Keeping one direction of a positive remainder for a linear-plus-quartic potential in three dimensions

(a) A particle in three dimensions has H = −∇² + V with V = r⁴/4 + 2r (ħ²/2m = 1). E₀ is its lowest energy. Compare V with a solvable potential, then improve that bound by the Cauchy–Schwarz inequality.
(b) E₀ is its lowest energy with angular momentum ℓ = 1. The rest is as in (a).

Bounds are rounded outwards (lower ones down, upper ones up). Percentages come from the rounded numbers as printed.

(a) The ground state has no node, so work among radial states. Here ∇²ψ = ψ″ + 2ψ′/r, with weight r².

With the Coulomb potential V₀ = −2/r, H₀ has levels eₙ = −1/(n + 1)². It has φ = e^(−r) at energy e₀ = −1 and a gap Δ = 3/4 above it. The remainder P = V − V₀ − 4 is nonnegative,
  r(V − V₀ − 4) = r⁵/4 + 2r² − 4r + 2 = 2(r − 1)² + r⁵/4 ≥ 0
and dropping it gives E₀ ≥ −1 + 4 = 3.

Keep instead P ≥ |Pφ⟩⟨Pφ|/⟨P⟩ and H₀ ≥ e₀ + Δ(1 − |φ⟩⟨φ|). Their sum exceeds e₀ by at least the lower eigenvalue δ of a 2 × 2 matrix on the span of φ and Pφ, with trace Δ + ⟨P²⟩/⟨P⟩ and determinant Δ⟨P⟩. Averaging over the normalized φ², ⟨rⁿ⁺¹⟩/⟨rⁿ⟩ = (n + 3)/2, so ⟨1/r²⟩ = 2, ⟨1/r⟩ = 1, ⟨r⟩ = 3/2, ⟨r²⟩ = 3, ⟨r³⟩ = 15/2, ⟨r⁴⟩ = 45/2, ⟨r⁵⟩ = 315/4 and ⟨r⁸⟩ = 14175/2. Then
  ⟨P⟩ = ⟨r⁴/4 + 2r − 4 + 2/r⟩ = 45/8 + 3 − 4 + 2 = 53/8
  ⟨P²⟩ = ⟨r⁸/16 + r⁵ − 2r⁴ + r³ + 4r² − 16r + 24 − 16/r + 4/r²⟩ = 14175/32 + 315/4 − 45 + 15/2 + 12 − 24 + 24 − 16 + 8 = 15623/32
  trace = 3/4 + (15623/32)/(53/8) = 7891/106 and determinant = 159/32
so E₀ ≥ 3 + δ = 3 + 7891/212 − √((7891/212)² − 159/32) > 3.06. From above, φ itself gives E₀ ≤ 3 + 53/8 = 77/8 < 9.63.

The state ψ = e^(−a²r²/2) has ⟨rⁿ⁺²⟩/⟨rⁿ⟩ = (n + 3)/(2a²) and ⟨r⟩ = 2/(√π·a), and kinetic energy 3a²/2. So ⟨H⟩ = 3a²/2 + 15/(16a⁴) + 4/(√π·a), which has a minimum near a = 1.16, and a = 1 gives E₀ ≤ 3/2 + 15/16 + 4/√π = 39/16 + 4/√π < 4.70.

So 3.06 ≤ E₀ ≤ 4.70, a gap of 37% of the zero-point energy. Numerically (uncertified) E₀ ≈ 4.478. On the same scale the lower bounds 3.00 and 3.06 miss it by 33% and 32%, and the upper bounds 9.63 and 4.70 by 115% and 5.0%. The projection recovers 4.1% of what dropping P lost. Temple's inequality can't use this φ and this gap, because ⟨P⟩ ≥ Δ.

(b) Writing ψ = rYf(r), with Y a spherical harmonic, makes f a radial function in 5 dimensions, with ∇²f = f″ + 4f′/r and weight r⁴.

With the Coulomb potential V₀ = −6/r, H₀ has levels eₙ = −9/(n + 2)². It has φ = e^(−3r/2) at energy e₀ = −9/4 and a gap Δ = 5/4 above it. The remainder P = V − V₀ − 29/4 is nonnegative,
  r(V − V₀ − 29/4) = r⁵/4 + 2r² − 29r/4 + 6 = (r − 1)²(r³/4 + r²/2 + 3r/4 + 2) + (r − 2)² ≥ 0
and dropping it gives E₀ ≥ −9/4 + 29/4 = 5.

Averaging over the normalized φ², ⟨rⁿ⁺¹⟩/⟨rⁿ⟩ = (n + 5)/3, so ⟨1/r²⟩ = 3/4, ⟨1/r⟩ = 3/4, ⟨r⟩ = 5/3, ⟨r²⟩ = 10/3, ⟨r³⟩ = 70/9, ⟨r⁴⟩ = 560/27, ⟨r⁵⟩ = 560/9 and ⟨r⁸⟩ = 246400/81. Then
  ⟨P⟩ = ⟨r⁴/4 + 2r − 29/4 + 6/r⟩ = 140/27 + 10/3 − 29/4 + 9/2 = 623/108
  ⟨P²⟩ = ⟨r⁸/16 + r⁵ − 29r⁴/8 + 3r³ + 4r² − 29r + 1225/16 − 87/r + 36/r²⟩ = 15400/81 + 560/9 − 2030/27 + 70/3 + 40/3 − 145/3 + 1225/16 − 261/4 + 27 = 264133/1296
  trace = 5/4 + (264133/1296)/(623/108) = 136739/3738 and determinant = 3115/432
so E₀ ≥ 5 + δ = 5 + 136739/7476 − √((136739/7476)² − 3115/432) > 5.19. From above, φ itself gives E₀ ≤ 5 + 623/108 = 1163/108 < 10.77.

The state f = e^(−a²r²/2) has ⟨rⁿ⁺²⟩/⟨rⁿ⟩ = (n + 5)/(2a²) and ⟨r⟩ = 8/(3√π·a), and kinetic energy 5a²/2. So ⟨H⟩ = 5a²/2 + 35/(16a⁴) + 16/(3√π·a), which has a minimum near a = 1.18, and a = 1 gives E₀ ≤ 5/2 + 35/16 + 16/(3√π) = 75/16 + 16/(3√π) < 7.70.

So 5.19 ≤ E₀ ≤ 7.70, a gap of 35% of the height above the bottom of the well. Numerically (uncertified) E₀ ≈ 7.148. On the same scale the lower bounds 5.00 and 5.19 miss it by 30% and 27%, and the upper bounds 10.77 and 7.70 by 51% and 7.7%. The projection recovers 8.8% of what dropping P lost. Temple's inequality can't use this φ and this gap, because ⟨P⟩ ≥ Δ.